Exactly solvable pieces for the spin-2 Heisenberg model on a bond-depleted diamond lattice, J = (1, 3/4, 1)

Spins 2 sit on an infinite diamond lattice with 1/4 of its bonds removed. Its 3D cell has eight sites (A1, A2, B1 to B4, C1, C2), and B4(1,0,0) is B4 shifted by (1,0,0) cells. Each cell's twelve bonds form three symmetry classes:
class 1, J₁ = 1: A1–B2, A1–B3, A2–B1, A2–B4 (making three-site paths)
class 2, J₂ = 3/4: A1–B1, A1–B4(1,0,0), A2–B2(0,−1,1), A2–B3(0,0,1) (making three-site paths)
class 3, J₃ = 1: B1–C1, B2–C2, B3–C2(1,0,0), B4–C1(0,1,0) (making three-site paths)
H = Σ J Sᵢ·Sⱼ counts each bond once, with ħ = 1. Bound the ground-state energy per site, e.

Decimal bounds are rounded outwards (lower ones down, upper ones up). Gaps and percentages come from the printed numbers.

Let cₖ be the mean of ⟨S·S⟩ over class k. The classes have 1/2, 1/2 and 1/2 bonds per site, so e = (1/2)c₁ + (3/8)c₂ + (1/2)c₃. An operator inequality on a small piece, averaged over its symmetry copies, constrains c₁, c₂ and c₃ in any state. Minimizing e under such constraints gives a lower bound. A piece's sites are numbered as listed, and a sum of spins shares its letter with its quantum number.

Single bonds allow −6 ≤ c₁, c₂, c₃ ≤ 4, so e ≥ −33/4, with the optimum c = (−6, −6, −6).

Stars.
(a) On the two-arm star {C1, B1, B4(0,−1,0)}, K = S₂+S₃ and T = S₁+K give S₁·K = (1/2)T(T+1) − (1/2)K(K+1) − 3, with minimum −10 at (K, T) = (4, 2) (next −8 at (3, 1), then −7 at (4, 3)). Its two bonds of class 3 give 2c₃ ≥ −10, which the last optimum's −12 violates.
(b) On the three-arm star {A1, B1, B2, B3}, K = S₂+S₃+S₄ and T = S₁+K give S₁·K = (1/2)T(T+1) − (1/2)K(K+1) − 3, with minimum −14 at (K, T) = (6, 4) (next −12 at (5, 3), then −10 at (4, 2)). Its bonds 1–3, 1–4 (class 1) and 1–2 (class 2) give 2c₁ + c₂ ≥ −14, which the last optimum's −18 violates.
(c) The three-arm star {B1, A1, A2, C1} has the levels of (b). Its bonds 1–3 (class 1), 1–2 (class 2) and 1–4 (class 3) give c₁ + c₂ + c₃ ≥ −14, which the last optimum's −18 violates.
By (a), (b) and (c), e = (1/8)(2c₃) + (1/8)(2c₁ + c₂) + (1/4)(c₁ + c₂ + c₃) ≥ −5/4 − 7/4 − 7/2 = −13/2, now at c = (−5, −4, −5).

Trial states give upper bounds.
Put B1, B2, B3 and B4 down and A1, A2, C1 and C2 up in every cell. Then 4 of 4, 4 of 4 and 4 of 4 bonds are antiparallel, so c = (−4, −4, −4) and e ≤ −11/2 = −5.5.
On each antiparallel bond, with i up and j down, now apply exp(−2iθ SˣᵢSʸⱼ), and write s = sin θ, u = cos θ. These gates commute, and a partner of spin S shortens a site's mean spin by u^(2S). Summing 2S over a site's partners gives m = 16 (A1, A2), 12 (B1, B2, B3, B4) and 8 (C1, C2). With g = uᵐ⁻¹, a gated bond's ⟨S·S⟩ is multiplied by gᵢgⱼ + s(gᵢ + gⱼ):
  c₁ = −4u²⁶ − 4su¹¹ − 4su¹⁵
  c₂ = −4u²⁶ − 4su¹¹ − 4su¹⁵
  c₃ = −4u¹⁸ − 4su⁷ − 4su¹¹
At s = 0.08, c ≈ (−4.2935, −4.2935, −4.3972) and e ≤ −5.9554.

Each row keeps the pieces above it, except in the last column. Gaps run from the exact fractions above to the −5.9554 of the gated state, relative to its magnitude.
pieces added | inequalities kept for these pieces (the strongest for each left side) | e ≥ | gap | e ≥ from these and single bonds
single bonds | 6 | −8.2500 | 39% | −8.2500
stars | 9 | −6.5000 | 9.1% | −6.5000
Of the inequalities kept in all rows together, six aren't printed above, as no bound in the table needs them.

So −6.5000 ≤ e ≤ −5.9554. The gated state leaves slack 1.2056 in (a), 1.1195 in (b) and 1.0158 in (c). Multiplied by 1/8, 1/8 and 1/4, that is 27.7%, 25.7% and 46.6% of the gap of 0.5446. With e ≤ −5.9554, the inequalities above force c₁ ≤ −2.410; c₂ ≤ −1.214; −5.000 ≤ c₃ ≤ −3.410.